What spin conditions add to a lower bound

Example 1: ZnF₂ with its Zn–F3 bond stretched to 4.55 Å, in the valence orbitals of 6-31G

ZnF₂, linear at the metal, with its Zn–F3 bond stretched from 1.76 to 4.55 Å. Its nuclei are fixed at these points, in Å:
Zn 0 0 0.523
F2 0 0 2.283
F3 0 0 −4.027
We keep 26 electrons in 17 localized RHF/6-31G valence orbitals, freeze 22 core electrons and leave out everything beyond the span of the intrinsic atomic orbitals (built on a minimal ANO-RCC basis, with the valence p shell on Zn). Filled in Hartree–Fock: 1 = dxy(Zn), 2 = dx²−y²(Zn), 3 = dyz(Zn), 4 = dxz(Zn), 5 = dz²(Zn), 6 = σ(Zn–F2), 7 = σ(Zn–F3), 8 = sp(F2), 9 = px(F2), 10 = py(F2), 11 = s(F3), 12 = px(F3), 13 = py(F3). Empty: 14 = px(Zn), 15 = py(Zn), 16 = pz(Zn), 17 = σ*(Zn–F3).

H is the Hamiltonian in these orbitals, defined by its integrals rounded to doubles, and E(singlet), E(triplet) and E(quintet) are its lowest energies at those spins, in this finite basis and not the continuum. Energies are in millihartree, measured from the Hartree–Fock energy, rounded to −1976.12136 hartree. Hartree–Fock means the solution that our iterations reach, which need not be the lowest. Bounds are proved, rounding errors included, and other numbers are only computed. The bounds are rounded outwards, and the windows between them come from the printed numbers. A solve can stop short of its optimum, usually by under 0.1 millihartree, so two solves of the same program can differ slightly. Where a solve falls just short of another with the same or fewer conditions, we may give the higher bound for both.

A lower bound L comes from a semidefinite program that writes H − L as a sum of squares, plus terms that vanish at this electron number and spin. The P, Q and G conditions supply the squares O†O in which O is a sum of terms a_p a_q (P), of terms a†_p a†_q (Q), or of terms a†_p a_q and a constant (G). The T2′ condition supplies (C + u)†(C + u) + (C + v)(C + v)†, whose three-body parts cancel. Here C is a sum of cubic terms a†_p a_q a_r, and u and v are sums of single annihilators. The T1 condition supplies C†C + CC† with C a sum of terms a_p a_q a_r. The dual program minimizes the energy over one- and two-electron density matrices that give the vanishing terms a zero mean and no allowed square a negative one. No real state need have these relaxed density matrices.

Upper bounds come from selected-CI trial states of up to about a million determinants. For each state we try two or more choices of orbitals and starting point, suggested by a rough solve at its spin with the part of T2′ defined below, and keep the most promising. The number in brackets after each upper bound is the state's second-order perturbation correction, which estimates how far the bound is from the truth, unless the search has missed a lower state. Where a second-order correction has too many terms to sum, we estimate it from a random sample of them. After the rough solve, each solve starts near the trial state's density matrices or from an earlier solution, so a relaxed value that hardly affects the lower bound can stay too close to the trial state's.

The vanishing terms have the form X Y, where Y annihilates the state and X is any one-electron operator or constant. Y = N̂ − N is always available. What else we may use depends on which state of total spin S we choose to describe.
- None of them. We average over a spin multiplet and say nothing of its S. The density matrices are then spin-symmetric, which makes the program small, but the bound holds for all spins at once.
- Singlet. We also use Y = S₊, S₋ and S_z, at no extra cost.
- S_z. We take a state with S_z = S and use Y = N̂↑ − N↑ and N̂↓ − N↓. That takes about three times as many variables, and the bound holds for every spin from S up.
- Mean of S². We average over the multiplet, and use Y = Ŝ² − S(S + 1) with a constant X, which keeps the program small.
- Highest weight. We take the state with S_z = S, and use Y = S₊ as well.
Below, T2′ means its doublet part, in which C has spin ½, for a singlet or an average, and otherwise its terms that change S_z by ½. All cubic conditions means T1 and the whole of T2′. Where the relaxed occupations differ greatly from the trial state's, either the search for a trial state has missed a lower state, or the conditions don't fix the occupations, as often happens when several states have similar energies.

To gauge the correlation, we look at some of the strongest pair excitations, which move both electrons of a filled orbital i to an empty one a. Each couples to Hartree–Fock by K = (ia|ia) and lies Δ above it, so mixing in that one alone changes the energy by Δ/2 − √(Δ²/4 + K²).
Pair excitations: σ(Zn–F3) → σ*(Zn–F3) has K = 107 and Δ = 598, which give −18.6; σ(Zn–F2) → σ*(Zn–F3) has K = 56 and Δ = 2013, which give −1.6.

The singlet, with S(S + 1) = 0, has E(singlet) ≤ −128.38 (0.00).
spin condition | squares | relaxed ⟨Ŝ²⟩ | E(singlet) ≥ | window
none | P, Q and G | 0.11 | −131.50 | 3.12
none | with T2′ | 0.00 | −128.58 | 0.20
none | with all cubic conditions | 0.00 | −128.58 | 0.20
singlet | P, Q and G | 0.00 | −131.26 | 2.88
singlet | with T2′ | 0.00 | −128.58 | 0.20
Some orbitals' occupations, with the singlet condition:
orbital | trial state | relaxed, with P, Q and G | relaxed, with T2′
σ(Zn–F2) | 1.99 | 1.98 | 1.99
σ(Zn–F3) | 1.13 | 1.13 | 1.13
pz(Zn) | 0.13 | 0.13 | 0.13
σ*(Zn–F3) | 0.76 | 0.76 | 0.76

The triplet, with S(S + 1) = 2, has E(triplet) ≤ −127.94 (0.00).
spin condition | squares | relaxed ⟨Ŝ²⟩ | E(triplet) ≥ | window
S_z | P, Q and G | 2.00 | −129.54 | 1.60
S_z | with T2′ | 2.00 | −128.01 | 0.07
mean of S² | P, Q and G | 2.00 | −130.99 | 3.05
mean of S² | with T2′ | 2.00 | −128.12 | 0.18
mean of S² | with all cubic conditions | 2.00 | −128.12 | 0.18
highest weight | P, Q and G | 2.00 | −129.51 | 1.57
highest weight | with T2′ | 2.00 | −128.01 | 0.07
Some orbitals' occupations and spin densities n↑ − n↓, with the highest-weight condition:
orbital | trial state | relaxed, with P, Q and G | relaxed, with T2′
σ(Zn–F2) | 1.99, 0.01 | 1.99, 0.01 | 1.99, 0.01
σ(Zn–F3) | 1.00, 0.99 | 1.01, 0.99 | 1.00, 0.99
px(Zn) | 0.01, 0.00 | 0.02, 0.00 | 0.01, 0.00
py(Zn) | 0.01, 0.00 | 0.02, 0.00 | 0.01, 0.00
pz(Zn) | 0.15, 0.14 | 0.15, 0.14 | 0.15, 0.14
σ*(Zn–F3) | 0.87, 0.85 | 0.87, 0.85 | 0.87, 0.85

The quintet, with S(S + 1) = 6, has E(quintet) ≤ 153.47 (0.00).
spin condition | squares | relaxed ⟨Ŝ²⟩ | E(quintet) ≥ | window
S_z | P, Q and G | 6.00 | 151.63 | 1.84
S_z | with T2′ | 6.00 | 153.28 | 0.19
mean of S² | P, Q and G | 6.00 | 119.23 | 34.24
mean of S² | with T2′ | 6.00 | 129.03 | 24.44
mean of S² | with all cubic conditions | 6.00 | 129.80 | 23.67
highest weight | P, Q and G | 6.00 | 151.68 | 1.79
highest weight | with T2′ | 6.00 | 153.29 | 0.18
Some orbitals' occupations and spin densities n↑ − n↓, with the highest-weight condition:
orbital | trial state | relaxed, with P, Q and G | relaxed, with T2′
σ(Zn–F2) | 1.96, 0.02 | 1.96, 0.02 | 1.96, 0.02
σ(Zn–F3) | 0.99, 0.99 | 0.99, 0.98 | 0.99, 0.99
px(F2) | 1.50, 0.49 | 1.52, 0.48 | 1.54, 0.46
py(F2) | 1.50, 0.49 | 1.50, 0.50 | 1.47, 0.52
px(Zn) | 0.51, 0.50 | 0.50, 0.49 | 0.47, 0.46
py(Zn) | 0.51, 0.50 | 0.52, 0.51 | 0.54, 0.53
pz(Zn) | 0.06, 0.05 | 0.06, 0.05 | 0.06, 0.05
σ*(Zn–F3) | 1.00, 0.94 | 1.00, 0.94 | 1.00, 0.94

The best bounds in each spin's table give 0.37 ≤ E(triplet) − E(singlet) ≤ 0.64 and 281.23 ≤ E(quintet) − E(triplet) ≤ 281.48. So the singlet is the lowest of these. The triplet's bound with the S_z condition, −128.01, covers every higher spin too, so the ground state of H is a singlet.

Example 2: the sulfonium ion with the three bonds at S each 24° out of plane, in 6-31G

The definitions and methods carry over from above, with every symbol now referring to this example.

The sulfonium ion (H₃S⁺, SMILES [SH3+]), with the three bonds at S each 24° out of plane. Its nuclei are fixed at these points, in Å:
S 0 0.087 0
H2 −0.619 −0.464 −1.072
H3 1.238 −0.464 0
H4 −0.619 −0.464 1.072
We keep 8 electrons in 14 localized RHF/6-31G orbitals, and freeze 10 core electrons. Filled in Hartree–Fock: 1 = sp(S), 2 = σ(S–H2), 3 = σ(S–H3), 4 = σ(S–H4). Empty: 5 = σ*(S–H2), 6 = σ*(S–H3), 7 = σ*(S–H4). Outer (empty, and beyond the valence shells): 8–11 = s, px, py, pz on S; 12 = s on H2; 13 = s on H3; 14 = s on H4.

Energies are in millihartree, measured from the Hartree–Fock energy, rounded to −398.87776 hartree.

Pair excitations: σ(S–H3) → σ*(S–H3) has K = 139 and Δ = 1389, which give −13.8; sp(S) → outer py(S) has K = 54 and Δ = 1729, which give −1.7; σ(S–H4) → outer s(H4) has K = 61 and Δ = 2803, which give −1.3.

The singlet, with S(S + 1) = 0, has E(singlet) ≤ −83.63 (0.00).
spin condition | squares | relaxed ⟨Ŝ²⟩ | E(singlet) ≥ | window
none | P, Q and G | 0.01 | −100.86 | 17.23
none | with T2′ | 0.00 | −83.91 | 0.28
none | with all cubic conditions | 0.00 | −83.91 | 0.28
singlet | P, Q and G | 0.00 | −100.41 | 16.78
singlet | with T2′ | 0.00 | −83.91 | 0.28
Some orbitals' occupations, with the singlet condition:
orbital | trial state | relaxed, with P, Q and G | relaxed, with T2′
σ(S–H2) | 1.97 | 1.97 | 1.97
σ(S–H3) | 1.97 | 1.97 | 1.97
σ(S–H4) | 1.97 | 1.97 | 1.97
σ*(S–H2) | 0.03 | 0.03 | 0.03

The triplet, with S(S + 1) = 2, has E(triplet) ≤ 231.61 (0.00).
spin condition | squares | relaxed ⟨Ŝ²⟩ | E(triplet) ≥ | window
S_z | P, Q and G | 2.01 | 205.08 | 26.53
S_z | with T2′ | 2.01 | 229.80 | 1.81
mean of S² | P, Q and G | 2.00 | 52.65 | 178.96
mean of S² | with T2′ | 2.00 | 88.42 | 143.19
mean of S² | with all cubic conditions | 2.00 | 88.80 | 142.81
highest weight | P, Q and G | 2.00 | 205.94 | 25.67
highest weight | with T2′ | 2.00 | 230.04 | 1.57
Some orbitals' occupations and spin densities n↑ − n↓, with the highest-weight condition:
orbital | trial state | relaxed, with P, Q and G | relaxed, with T2′
sp(S) | 1.17, 0.81 | 1.19, 0.78 | 1.17, 0.81
σ(S–H2) | 1.89, 0.09 | 1.89, 0.08 | 1.91, 0.06
σ(S–H4) | 1.89, 0.09 | 1.89, 0.08 | 1.91, 0.06
σ*(S–H2) | 0.48, 0.45 | 0.33, 0.29 | 0.30, 0.27
σ*(S–H3) | 0.03, 0.00 | 0.34, 0.30 | 0.37, 0.34
σ*(S–H4) | 0.47, 0.43 | 0.33, 0.29 | 0.30, 0.27

The quintet, with S(S + 1) = 6, has E(quintet) ≤ 609.72 (0.00).
spin condition | squares | relaxed ⟨Ŝ²⟩ | E(quintet) ≥ | window
S_z | P, Q and G | 6.01 | 589.84 | 19.88
S_z | with T2′ | 6.01 | 608.41 | 1.31
mean of S² | P, Q and G | 6.00 | 411.60 | 198.12
mean of S² | with T2′ | 6.00 | 443.13 | 166.59
mean of S² | with all cubic conditions | 6.00 | 443.58 | 166.14
highest weight | P, Q and G | 6.00 | 590.17 | 19.55
highest weight | with T2′ | 6.00 | 608.51 | 1.21
Some orbitals' occupations and spin densities n↑ − n↓, with the highest-weight condition:
orbital | trial state | relaxed, with P, Q and G | relaxed, with T2′
sp(S) | 1.20, 0.78 | 1.18, 0.79 | 1.20, 0.78
σ(S–H2) | 1.58, 0.41 | 1.58, 0.40 | 1.57, 0.41
σ(S–H3) | 1.57, 0.41 | 1.58, 0.41 | 1.57, 0.42
σ(S–H4) | 1.58, 0.41 | 1.58, 0.40 | 1.59, 0.39
σ*(S–H2) | 0.64, 0.62 | 0.64, 0.62 | 0.65, 0.63
σ*(S–H3) | 0.65, 0.63 | 0.65, 0.62 | 0.66, 0.64
σ*(S–H4) | 0.64, 0.62 | 0.63, 0.61 | 0.62, 0.60
outer s(H3) | 0.04, 0.03 | 0.04, 0.04 | 0.04, 0.03

The best bounds in each spin's table give 313.67 ≤ E(triplet) − E(singlet) ≤ 315.52 and 376.90 ≤ E(quintet) − E(triplet) ≤ 379.68. So the singlet is the lowest of these. The triplet's bound with the S_z condition, 229.80, covers every higher spin too, so the ground state of H is a singlet.